The Hartree–Fock weight in difluorine, from energy moments

Difluorine, F₂, has a bond of 1.40 Å along z. Ĥ is the Coulomb Hamiltonian of 12 electrons (6 more are frozen) in 9 orbitals: 2σu² 1πu⁴ 3σg² 1πg⁴ of Hartree–Fock (RHF) in cc-pVTZ, and the span of their 3 most occupied MP2 natural virtuals. Its rounded integrals define a finite-basis problem, not the continuum one. Energies are in mEh, with totals counted from E(RHF) = −198.754 Eh. The Fock levels are 2σu −1494, 1πu −812, 3σg −754, 1πg −662, 3σu 217 and 2πu 1383. Percentages are uncertified weights of vectors in excitations i → a of the RHF determinant (only the largest are listed).

ψ is the lowest of 362 ¹Ag states (in D₂h), with energy E₀. Bound w = |⟨Φ|ψ⟩|², for the RHF determinant Φ, from its Lanczos coefficients a_k (diagonal) and b_k, which encode its energy moments, and a sharp floor under the second level. Bounds are rounded outwards. Widths are taken from the printed bounds; other table entries, intermediate steps and diagnostics use unrounded values.

As exceptions, (V/D)², the share of the variance and the share of the slack come from the printed numbers.

The second ¹Ag level (79% 1πg² → 3σu²), rounded down, is β = 402. A verified Cholesky factorization of Ĥ − β plus a rank-one term proves that only ψ lies below it (this step needs the whole matrix, and is not timed below). So w is Φ's whole weight below 402. These are the heaviest excitations in ψ, each with the norm V and mean energy D of its part of ĤΦ, and the first-order weight (V/D)² (all uncertified):
excitation | coupling V | energy D | (V/D)² | weight in ψ
3σg² → 3σu² | 273 | 1121 | 0.059 | 0.037
3σg 1πg → 3σu 2πu | 364 | 2661 | 0.019 | 0.011
1πg² → 2πu² | 235 | 3552 | 0.0044 | 0.0028
1πu² → 2πu² | 197 | 3754 | 0.0028 | 0.0023
1πg² → 3σu² | 44 | 637 | 0.0048 | 0.0016

Their V² make up 95% of the variance, b₁² = 563.63². With a₁ = 0, Cantelli's inequality gives w ≥ 402²/(402² + 563.63²) ≈ 0.337. Next, a₂ = 3154.02, so the Ritz values are 1577.01 ∓ √(1577.01² + 563.63²) = −97.70 and 3251.72. As E₀ is below the first, averaging (Ĥ − 3251.72)² in Φ gives w ≤ (563.63² + 3251.72²)/3349.42² ≈ 0.971 (Gauss). For the other side, the pivots of the Lanczos matrix minus β start from d₁ = −402, with d₂ = 3154.02 − 402 + 563.63²/402 = 3542.3. Closing the chain with a* = β + b₂²/d₂ = 402 + 1454.16²/3542.3 = 999.0 makes β an eigenvalue, with the levels −199.8, 402 and 3950.8 (Gauss–Radau) and the lowest eigenvector (1, −0.3545, 0.4300). No spectrum with these moments has less weight below β (Chebyshev–Markov–Stieltjes), so w ≥ 1/(1 + 0.3545² + 0.4300²) ≈ 0.763.

Repeating this for 10 steps (0.8 ms to find a_k and b_k), the lowest levels also enclose E₀ (Lehmann, Ritz). The last column uses the uncertified w = 0.94217:
k | a_k | b_k | d_k | a* | E₀ ≥ | E₀ ≤ | w ≥ | w ≤ | width/(1 − w)
1 | 0 | 564 | −402 | −388 | −790.3 | 0 | 0.337 | 1 | 11
2 | 3154 | 1454 | 3542 | 999 | −199.9 | −97.6 | 0.763 | 0.971 | 3.6
3 | 4808 | 2682 | 3809 | 2290 | −142.2 | −112.0 | 0.878 | 0.959 | 1.4
4 | 5737 | 3047 | 3446 | 3096 | −129.8 | −117.6 | 0.911 | 0.951 | 0.69
5 | 7175 | 3008 | 4080 | 2620 | −124.6 | −120.1 | 0.928 | 0.946 | 0.31
6 | 6843 | 2972 | 4223 | 2494 | −122.6 | −120.9 | 0.9365 | 0.9436 | 0.12
7 | 6382 | 2368 | 3888 | 1844 | −121.69 | −121.25 | 0.9403 | 0.9426 | 0.040
8 | 6909 | 2708 | 5065 | 1850 | −121.42 | −121.31 | 0.94175 | 0.94234 | 0.010
9 | 5680 | 3051 | 3830 | 2832 | −121.368 | −121.330 | 0.94204 | 0.94227 | 0.0040
10 | 5484 | 2531 | 2652 | 2819 | −121.355 | −121.339 | 0.94212 | 0.94223 | 0.0019

At k = 3, 79% of the slack is in the lower bound, whose spectrum puts 0.094 at 402. The true second level has no weight, and the heaviest excited levels have 0.012 at 888 (43% 3σg² → 3σu²), 0.013 at 1015 (46% 1πu² → 3σu²) and 0.011 at 2419 (47% 3σg 1πg → 3σu 2πu), uncertified. Lowering β to 140 or −17 would leave w ≥ 0.716 or 0.284. Knowing E₀ = −121.35 would give Eckart's w ≥ 402/523.35 ≈ 0.768, and Gordon's w ≤ 1/(1 + (121.35/563.63)²) ≈ 0.956, and then [0.914, 0.948] at k = 2, [0.932, 0.944] at k = 3 and [0.9380, 0.9427] at k = 4.

Varying F–F, with new orbitals each time:
F–F | b₁ | a₂ | b₂ | β | w ≥ (Cantelli) | w at k = 2 | w later | heaviest excitation
1.20 Å | 554 | 3670 | 1353 | 856 | 0.705 | [0.926, 0.979] | [0.9672, 0.9695] at k = 5 | 1.3% 3σg² → 3σu²
1.40 Å | 564 | 3154 | 1454 | 402 | 0.337 | [0.763, 0.971] | [0.9403, 0.9426] at k = 7 | 3.7% 3σg² → 3σu²
1.60 Å | 557 | 2803 | 1525 | 140 | 0.059 | [0.397, 0.965] | [0.8964, 0.9000] at k = 8 | 8.1% 3σg² → 3σu²
1.90 Å | 541 | 2487 | 1618 | −76 | none | [0.003, 0.959] | [0.8001, 0.8035] at k = 11 | 18% 3σg² → 3σu²
2.20 Å | 532 | 2310 | 1704 | −188 | none | [0, 0.955] | [0.6970, 0.6995] at k = 13 | 29% 3σg² → 3σu²

So w falls at each step from 1.20 Å to 2.20 Å.